The mixture A₂B₂C in a one-dimensional trap, with contact forces

Two bosons A of mass 2, two bosons B of mass 1 and one particle C of mass 1 move in ℝ, each with p²/2m + ½mx² (ħ = ω = 1). A pair at distance r has V = 0.5δ(r) for AA, V = δ(r) for AB, V = −0.5δ(r) for AC, V = 0 for BB and V = 0.5δ(r) for BC. E is the ground-state energy.

Bounds, including those on the pairs' levels, are rounded outwards (lower ones down, upper ones up). The gap and percentages come from the printed numbers.

The total mass is 4 + 2 + 1 = 7. Post's identity makes H − 1/2 a sum of pair terms ½wp² + ½kr² + V, with k = mm′/7 and w = (m + m′)²/(7mm′). For gδ(r) the lowest level is η√(wk), where 2Γ(¾ − η/2)/Γ(¼ − η/2) = −γ and γ = g/(w³k)^¼.
pair | number | k | w | √(wk) | γ | η | level ≥
AA | 1 | 4/7 | 4/7 | 0.5714 | 0.8750 | 0.8583 | 0.4904
AB | 4 | 2/7 | 9/14 | 0.4286 | 1.9052 | 1.0706 | 0.4588
AC | 2 | 2/7 | 9/14 | 0.428571 | −0.952579 | −0.287466 | −0.1232
BB | 1 | 1/7 | 4/7 | 0.2857 | 0 | 0.5000 | 0.1428
BC | 2 | 1/7 | 4/7 | 0.2857 | 1.2374 | 0.9503 | 0.2715
So E ≥ 0.5 + 0.4904 + 4 × 0.4588 − 2 × 0.1232 + 0.1428 + 2 × 0.2715 = 3.2650.

The internal kinetic energy of A₂ and B₂ can be reshared, since any normalized mix of pᵢ − P/N, pⱼ − P′/N′ and two species' relative momentum is conjugate to r, with P and P′ their total momenta. A share s from N bosons of total mass M gives like pairs w = 4s/M, and n unlike pairs √w = Σ√(s(N − 1)²/Mn) + √((M + M′)²/7MM′n). A gives 0.35 (was 4/7) to AA, 0.25 (was 2/7) to AB and 0.4 (was 1/7) to AC; B gives 0.68 (was 4/7) to AB, 0.2 (was 2/7) to BB and 0.12 (was 1/7) to BC (60 ms to optimize).
pair | w, rounded down | √(wk) | γ | η | level ≥
AA | 0.35 × 1 ≥ 0.35000 | 0.4472 | 1.2638 | 0.9561 | 0.4275
AB | [√(0.25 × 1/16) + √(0.68 × 1/8) + √(9/56)]² ≥ 0.66820 | 0.4369 | 1.8507 | 1.0625 | 0.4642
AC | [√(0.4 × 1/8) + √(25/56)]² ≥ 0.79523 | 0.4767 | −0.8121 | −0.1346 | −0.0642
BB | 0.2 × 2 ≥ 0.40000 | 0.2390 | 0 | 0.5000 | 0.1195
BC | [√(0.12 × 1/4) + √(9/28)]² ≥ 0.54782 | 0.2797 | 1.277 | 0.9590 | 0.2682
Now E ≥ 0.5 + 0.4275 + 4 × 0.4642 − 2 × 0.0642 + 0.1195 + 2 × 0.2682 = 3.3118.

From above take exp(−½Σar²), with a = 0.4 for AA, 0.12 for AB, 0.48 for AC, 0.17 for BB and 0.066 for BC. A pair has ⟨r²⟩ = (1/2)R and ⟨δ⟩ = 1/√(πR), where R is its resistance in a network of conductances a. Modes within A have stiffness 2 × 0.4 + 2 × 0.12 + 1 × 0.48 = 1.52 and within B have stiffness 2 × 0.12 + 2 × 0.17 + 1 × 0.066 = 0.646. Energies are rounded up.
pair | R | (1/4)a(1/m + 1/m′) | (1/4)kR | ⟨V⟩ | all such pairs
AA | 2/1.52 ≈ 1.316 | 0.1000 | 0.1880 | 0.2460 | 0.5340
AB | (1/2)/1.52 + (1/2)/0.646 + 1/0.5960 ≈ 2.781 | 0.0450 | 0.1987 | 0.3384 | 2.3284
AC | (1/2)/1.52 + 1/1.0635 ≈ 1.2692 | 0.1800 | 0.0907 | −0.2503 | 0.0408
BB | 2/0.646 ≈ 3.096 | 0.0850 | 0.1106 | 0 | 0.1956
BC | (1/2)/0.646 + 1/0.4520 ≈ 2.986 | 0.0330 | 0.1067 | 0.1633 | 0.6060
With the centre of mass, E ≤ 4.2048.

So 3.3118 ≤ E ≤ 4.2048. The gap 0.8930 is 37% of the trial state's Σ|⟨V⟩| = 2.43, and resharing closed 5% of Post's. Gaussians of the unrounded widths overshoot the reshared levels by totals of 0.0730 for AA, 0.5319 for AB, 0.1225 for AC, 0.0234 for BB and 0.0953 for BC, leaving 0.0469 for the trial state's extra kinetic energy and rounding. Repulsion wins, as E is above the free 2.5.

Changing only AB gives:
V for AB | A's share to AB | Post | reshared | upper
−δ(r) | 0.737 | −1.575 | −0.869 | 0.529
0.5δ(r) | 0.18 | 2.938 | 2.987 | 3.493
2δ(r) | 0.36 | 3.560 | 3.631 | 5.438